Mean-field theory and entanglement in the transverse-field Ising model on a triangle with a tail

Each site has a spin ½ with Pauli matrices X, Y, Z, and a string is a product of these. Is the lowest energy of a product of single-site states also a lower bound on the lowest eigenvalue E₀?
  (a) H = −3Z₁Z₂ − Z₁Z₃ − Z₂Z₃ − Z₃Z₄ − 2X₁ − 2X₂ − 5X₃ − 2X₄
  (b) H = −Z₁Z₂ − Z₁Z₃ − Z₂Z₃ − Z₃Z₄ − 3X₁ − 3X₂ − X₃ − 3X₄

Bounds are rounded outwards (lower ones down, upper ones up). Percentages come from the rounded numbers as printed.

(a) Such a product, with Bloch vectors (xᵢ, yᵢ, zᵢ), has the energy E = −3z₁z₂ − z₁z₃ − z₂z₃ − z₃z₄ − 2x₁ − 2x₂ − 5x₃ − 2x₄. Each vector has length at most 1, so with one Lagrange multiplier for each site,
  L = (7/2)(x₁² + z₁²) + (7/2)(x₂² + z₂²) + (11/2)(x₃² + z₃²) + (5/2)(x₄² + z₄²) ≤ 15,
and completing the squares gives
  2E + L + 3246/385 = (1/10)(5x₄ − 4)² + (1/10)(−2z₃ + 5z₄)² + (1/14)(7x₁ − 4)² + (1/14)(7x₂ − 4)² + (1/22)(11x₃ − 10)² + (1/14)(7z₁ − 6z₂ − 2z₃)² + (13/14)(z₂ − 2z₃)² + (11/10)z₃².
So every product of single-site states, and every mixture of them, has E ≥ −(15 + 3246/385)/2 = −9021/770 ≥ −11.7156.

Now allow entanglement, and take these blocks side by side (unnormalized, with Z = 1 on ↑):
  7|↑↑↑⟩ + 5|↑↑↓⟩ + 3|↑↓↑⟩ + 3|↑↓↓⟩ + 3|↓↑↑⟩ + 3|↓↑↓⟩ + 5|↓↓↑⟩ + 7|↓↓↓⟩ on sites 1, 2 and 3, with ⟨X₁⟩ = ⟨X₂⟩ = 18/23, ⟨X₃⟩ = 22/23, ⟨Z₃⟩ = 0, ⟨Z₁Z₂⟩ = 14/23, ⟨Z₁Z₃⟩ = ⟨Z₂Z₃⟩ = 6/23
  |↑⟩ + |↓⟩ on site 4, with ⟨X₄⟩ = 1, ⟨Z₄⟩ = 0
A term's mean is the product of its parts' means in the blocks. This gives ⟨H⟩ = −3·(14/23) − 6/23 − 6/23 − 2·(18/23) − 2·(18/23) − 5·(22/23) − 2 = −282/23 ≤ −12.2608. That is 4.7% deeper than the bound on products. So mean-field theory gives no lower bound, and every ground state is entangled.

On any set of mutually anticommuting strings P, Σ⟨P⟩² ≤ 1, because the operator Σ⟨P⟩P has the mean Σ⟨P⟩² and squares to that same number. These inequalities can be added with weights. The weighted sets
  1 × {Z₁Z₂, X₁}
  1 × {Z₁Z₂, X₂}
  1 × {Z₁Z₃, X₃}
  1 × {Z₂Z₃, X₃}
  1 × {Z₃Z₄, X₄}
add up to 2⟨Z₁Z₂⟩² + ⟨Z₁Z₃⟩² + ⟨Z₂Z₃⟩² + ⟨Z₃Z₄⟩² + ⟨X₁⟩² + ⟨X₂⟩² + 2⟨X₃⟩² + ⟨X₄⟩² ≤ 5. By Cauchy–Schwarz, with each squared coupling divided by its coefficient in that sum,
  ⟨H⟩² ≤ 5·(9/2 + 1 + 1 + 1 + 4 + 4 + 25/2 + 4) = 160,
so all states have ⟨H⟩ ≥ −4√10 ≥ −12.6492.

Hence −12.6492 ≤ E₀ ≤ −12.2608, a gap of 3.2% of the trial energy's depth below the spectrum's mean (at 0). Numerically (uncertified) E₀ ≈ −12.3429, so the lower bound has 79% of the slack.

(b) Here E = −z₁z₂ − z₁z₃ − z₂z₃ − z₃z₄ − 3x₁ − 3x₂ − x₃ − 3x₄. With
  L = (7/2)(x₁² + z₁²) + (7/2)(x₂² + z₂²) + (3/2)(x₃² + z₃²) + (7/2)(x₄² + z₄²) ≤ 12,
we have
  2E + L + 176/21 = (1/6)(3x₃ − 2)² + (1/14)(7x₁ − 6)² + (1/14)(7x₂ − 6)² + (1/14)(7x₄ − 6)² + (1/14)(−2z₃ + 7z₄)² + (1/14)(7z₁ − 2z₂ − 2z₃)² + (9/70)(5z₂ − 2z₃)² + (29/70)z₃².
So every product of single-site states has E ≥ −(12 + 176/21)/2 = −214/21 ≥ −10.1905.

Now allow entanglement, and start from the state with X₁ = X₂ = X₃ = X₄ = 1. With c = cos θ and s = sin θ, U = exp(iθG/2) has U†PU = cP + i·sPG if P anticommutes with G. Apply U in turn for
  G = Y₂Z₃, c₁ = 24/25, s₁ = 7/25
  G = Y₁Z₃, c₂ = 24/25, s₂ = 7/25
  G = Z₃Y₄, c₃ = 24/25, s₃ = 7/25
Only products of the fixed strings have nonzero means in the starting state, so ⟨Z₁Z₂⟩ = s₁s₂ = 49/625, ⟨Z₁Z₃⟩ = s₂ = 7/25, ⟨Z₂Z₃⟩ = s₁ = 7/25, ⟨Z₃Z₄⟩ = s₃ = 7/25, ⟨X₁⟩ = c₂ = 24/25, ⟨X₂⟩ = c₁ = 24/25, ⟨X₃⟩ = c₁c₂c₃ = 13824/15625, ⟨X₄⟩ = c₃ = 24/25. This gives ⟨H⟩ = −49/625 − 7/25 − 7/25 − 7/25 − 3·(24/25) − 3·(24/25) − 13824/15625 − 3·(24/25) ≤ −10.4431. That is 2.5% deeper than the bound on products, so the ground state is entangled.

The weighted sets
  3 × {Z₁Z₂, X₁}
  1 × {Z₁Z₂, X₂}
  3 × {Z₁Z₃, X₁}
  2 × {Z₁Z₃, X₃}
  5 × {Z₂Z₃, X₂}
  6 × {Z₃Z₄, X₄}
add up to 4⟨Z₁Z₂⟩² + 5⟨Z₁Z₃⟩² + 5⟨Z₂Z₃⟩² + 6⟨Z₃Z₄⟩² + 6⟨X₁⟩² + 6⟨X₂⟩² + 2⟨X₃⟩² + 6⟨X₄⟩² ≤ 20. By Cauchy–Schwarz,
  ⟨H⟩² ≤ 20·(1/4 + 1/5 + 1/5 + 1/6 + 9/6 + 9/6 + 1/2 + 9/6) = 349/3,
so all states have ⟨H⟩ ≥ −10.7858.

Hence −10.7858 ≤ E₀ ≤ −10.4431, a gap of 3.3% of the trial energy's depth below the spectrum's mean (at 0). Numerically E₀ ≈ −10.5297, so the lower bound has 75% of the slack.